Local energies of the spin-1 XXZ chain with single-ion anisotropy

Each site n ∈ ℤ has a spin Sₙ of length 1 (ħ = 1), and

H = Σₙ [SˣₙSˣₙ₊₁ + SʸₙSʸₙ₊₁ + 3 SᶻₙSᶻₙ₊₁ − (Sᶻₙ)²].

Bound the ground-state energy per site, e, by Barta's inequality with Jastrow functions.

Bounds are rounded outwards (lower ones down, upper ones and ⟨H⟩ up). Gaps come from the printed bounds.

Turning S₁, S₃, … by π about z leaves no positive off-diagonal element. The ground state is then nonnegative, so for any ψ > 0, e is an average of the local energy Hψ/ψ per site over configurations, and at least its minimum. For spins of length s and z component m, put ψ = φ Π √binomial(2s, s + m). A step from m to m ± 1 then contributes s ∓ m in place of a square root. In patterns, +, 0 and − are m = 1, 0 and −1.

For φ = 1 the local energy is 2 on the repeated pattern +, −1 on 0, −1.5 on +0, −6 on +−, −10/3 on ++− and −3.75 on +0+−, and a search of all patterns finds nothing lower than −6.

For φ = Πₙ u^((Sᶻₙ)²), lowering Sᶻₙ and raising Sᶻₙ₊₁ multiplies φ by u^(−2Sᶻₙ + 2Sᶻₙ₊₁ + 2) (with the values before the move).

pattern | local energy | at u = 2
+ | 2 | 2.0000
0 | −u² | −4.0000
+0 | −1.5 | −1.5000
+− | −4 − 2u⁻² | −4.5000
+0+− | −2.75 − u⁻² | −3.0000

Each piece of the local energy depends on at most two consecutive spins, so a configuration is a path through overlapping words, and the lowest is a cycle. The table shows a few, including the lowest from a search of them all, the pattern +−, so e ≥ −4.5. In units of 1/2, the pieces that depend on a word's last spin and on none later add up to 4 on ++, −2 on +0, −9 on +−, −4 on 0+, −8 on 00, −4 on 0−, −9 on −+, −2 on −0, 4 on −−. Each is at least −9.

For φ = Πₙ u^(SᶻₙSᶻₙ₊₁), lowering Sᶻₙ and raising Sᶻₙ₊₁ multiplies φ by u^(−Sᶻₙ₋₁ + Sᶻₙ − Sᶻₙ₊₁ + Sᶻₙ₊₂ − 1).

pattern | local energy | at u = 2/5
+ | 2 | 2.0000
0 | −u⁻¹ | −2.5000
+0 | −0.5 − u | −0.9000
+− | −4 − 2u³ | −4.1280
++0−−0 | 1/3 − (2/3)u⁻² | −3.8333
+00−00 | −1 − (1/6)(u⁻³ + u) | −3.6708

With words of four spins, the search finds no cycle below the pattern +−, so e ≥ −4.128.

For φ = Πₙ u^((Sᶻₙ)²) v^(SᶻₙSᶻₙ₊₁) w^(SᶻₙSᶻₙ₊₂), lowering Sᶻₙ and raising Sᶻₙ₊₁ multiplies φ by u^(−2Sᶻₙ + 2Sᶻₙ₊₁ + 2) v^(−Sᶻₙ₋₁ + Sᶻₙ − Sᶻₙ₊₁ + Sᶻₙ₊₂ − 1) w^(−Sᶻₙ₋₂ + Sᶻₙ₋₁ − Sᶻₙ₊₂ + Sᶻₙ₊₃).

pattern | local energy | at u = 7/5, v = 5/7, w = 11/8
+ | 2 | 2.0000
0 | −u²v⁻¹ | −2.7440
+0 | −0.5 − vw⁻² | −0.8778
+− | −4 − 2u⁻²v³w⁻⁴ | −4.10403
++−− | −1 − u⁻²v⁻¹w⁴ | −3.5532
+00− | −1.25 − 0.5(u⁻²v + vw⁻²) − 0.125(u²v⁻³w⁴ + u²vw⁻⁴) | −4.0731

With words of six spins, the search finds no cycle below the pattern +−, so e ≥ −4.1041.

A matrix-product state of bond dimension 16 gives e ≤ −4.09195. Each row below optimizes one factor for every product of z components of its type and of even degree. The factors printed above were simplified, so a row of the same type can do better. A gap is the distance to −4.09195 as a fraction of that bound's depth below the infinite-temperature energy of −2/3.

products | factors | e ≥ | gap | some lowest patterns | ⟨H⟩ in ψ | time
one site | 1 | −4.450 | 10% | 0, +− | −1.415 | 0.01 s
pairs, distance ≤ 1 | 2 | −4.110 | 0.53% | +−, ++0−−0, +00−00 | −3.603 | 0.01 s
pairs, distance ≤ 2 | 3 | −4.103 | 0.32% | +−, +−00 | −3.332 | 0.02 s
pairs, distance ≤ 3 | 4 | −4.0987 | 0.20% | +−, ++0−−0, ++−+−− | −3.766 | 0.05 s
pairs, distance ≤ 4 | 5 | −4.0978 | 0.17% | +−, ++−+−−, +00−+− | not computed | 0.3 s
degree ≤ 4, distance ≤ 2 | 8 | −4.0982 | 0.18% | 0, +−, ++−− | −3.534 | 0.03 s
degree ≤ 4, distance ≤ 3 | 17 | −4.09279 | 0.025% | +−, +−00, +++−−− | −3.993 | 0.3 s

So local energies and that state give −4.09279 ≤ e ≤ −4.09195. The lower bound comes from the optimized factors of the row “degree ≤ 4, distance ≤ 3”, by a separate certificate that is not printed. For comparison, locally translation-invariant density matrices on five spins give e ≥ −4.09271 (0.2 s). Altogether, with those density matrices, −4.09271 ≤ e ≤ −4.09195.